Spectral gap of a quantum graph with ten vertices and 14 wires

The wires are AG, BC, BI, CE, FJ, GH of length 1; EF, EH of length 2; AB, AH, CD, DG, DH, FG of length 4. The Hamiltonian is −d²/dx², with ψ continuous and outgoing slopes that add up to zero at each vertex, so λ₁ = 0. Bound the gap λ₂. Which wire's length matters most?

Bounds are rounded outwards (lower ones down, upper ones up). Percentages and ratios come from the printed bounds.

Cutting BI or FJ disconnects the graph, so rearrangement compares it only with an interval of the same length 34 (Nicaise): λ₂ ≥ π²/1156 ≥ 0.00853.

From above, take ψ linear on each wire, with A = 0, B = 1, C = 1, D = −7, E = 3, F = 8, G = 0, H = −1, I = 1, J = 9.

wire | ℓ | ∫ψ′² | ∫ψ | ∫ψ²
AB | 4 | 1/4 | 2 | 4/3
AG | 1 | 0 | 0 | 0
AH | 4 | 1/4 | −2 | 4/3
BC | 1 | 0 | 1 | 1
BI | 1 | 0 | 1 | 1
CD | 4 | 16 | −12 | 172/3
CE | 1 | 4 | 2 | 13/3
DG | 4 | 49/4 | −14 | 196/3
DH | 4 | 9 | −16 | 76
EF | 2 | 25/2 | 11 | 194/3
EH | 2 | 8 | 2 | 14/3
FG | 4 | 16 | 16 | 256/3
FJ | 1 | 1 | 17/2 | 217/3
GH | 1 | 1 | −1/2 | 1/3
all | 34 | 321/4 | −1 | 435

With its mean removed, λ₂ ≤ (321/4)/(435 − (−1)²/34) = 5457/29578 ≤ 0.1845.

On all such functions, ∫ψ′² − 0.18∫ψ² has the diagonal (0.96, 1.89, 1.89, 0.03, 1.7, 1.33, 1.9, 1.34, 0.94, 0.94) and the off-diagonals −1.03 for ℓ = 1, −0.56 for ℓ = 2 and −0.37 for ℓ = 4. Of its pivots 0.960, 1.75, 1.28, −0.077, 2.02, 1.18, 2.03, 2.75, 0.140, 0.018, one is negative, so these functions' gap exceeds 0.18. The rest of a general ψ vanishes at the vertices, adds its energy without a cross term, and costs at least π²/16. By Cauchy–Schwarz, 1/λ₂ ≤ 1/0.18 + 16/π², so λ₂ ≥ 0.1393. Dividing the wires into equal elements, the same two arguments give:

length | nodes | lower | upper | width/upper | time
1 | 30 | 0.1581 | 0.1608 | 1.7% | 2 ms
1/2 | 64 | 0.15854 | 0.15919 | 0.41% | 4 ms
1/4 | 132 | 0.15863 | 0.15880 | 0.11% | 10 ms
1/8 | 268 | 0.158655 | 0.158696 | 0.026% | 60 ms

On a wire of length ℓ, a solution of energy k² is fixed by its end values, which allows an exact count. The number of levels below k² is Σ⌊kℓ/π⌋ plus the number of negative Gaussian pivots of the vertex matrix with diagonal Σ cot kℓ and off-diagonals −1/sin kℓ.

Here every kℓ is below π, so only the pivots count.

k | pivots, A to J | count
0.39832 | 2.33, 4.30, 3.18, −0.382, 3.96, 2.84, 4.20, 5.60, 0.342, 7.8×10⁻⁵ | 1
0.39833 | 2.33, 4.30, 3.18, −0.382, 3.96, 2.84, 4.19, 5.60, 0.342, −8.2×10⁻⁵ | 2

The count alone gives 0.1586588 ≤ λ₂ ≤ 0.1586668, and its lower bound is 19 times the first one.

Shortening a wire cannot lower λ₂. Here each in turn loses a length of 1/2.

wire | trial ψ at its vertices | new λ₂ ≥ | new λ₂ ≤ | change of midpoint
CD | 1, −7 | 0.16525 | 0.16526 | +4.2%
FG | 8, 0 | 0.16604 | 0.16605 | +4.7%
DG | −7, 0 | 0.16514 | 0.16515 | +4.1%
DH | −7, −1 | 0.16518 | 0.16519 | +4.1%
EF | 3, 8 | 0.16702 | 0.16703 | +5.3%
EH | 3, −1 | 0.16137 | 0.16138 | +1.7%
CE | 1, 3 | 0.16191 | 0.16192 | +2.0%
AB | 0, 1 | 0.15892 | 0.15893 | +0.17%
AH | 0, −1 | 0.15875 | 0.15876 | +0.06%
FJ | 8, 9 | 0.16664 | 0.16665 | +5.0%
GH | 0, −1 | 0.15920 | 0.15921 | +0.34%
AG | 0, 0 | 0.15879 | 0.15880 | +0.08%
BC | 1, 1 | 0.15900 | 0.15901 | +0.22%
BI | 1, 1 | 0.15891 | 0.15892 | +0.16%

Among these, the largest rise is 5.3%, for EF.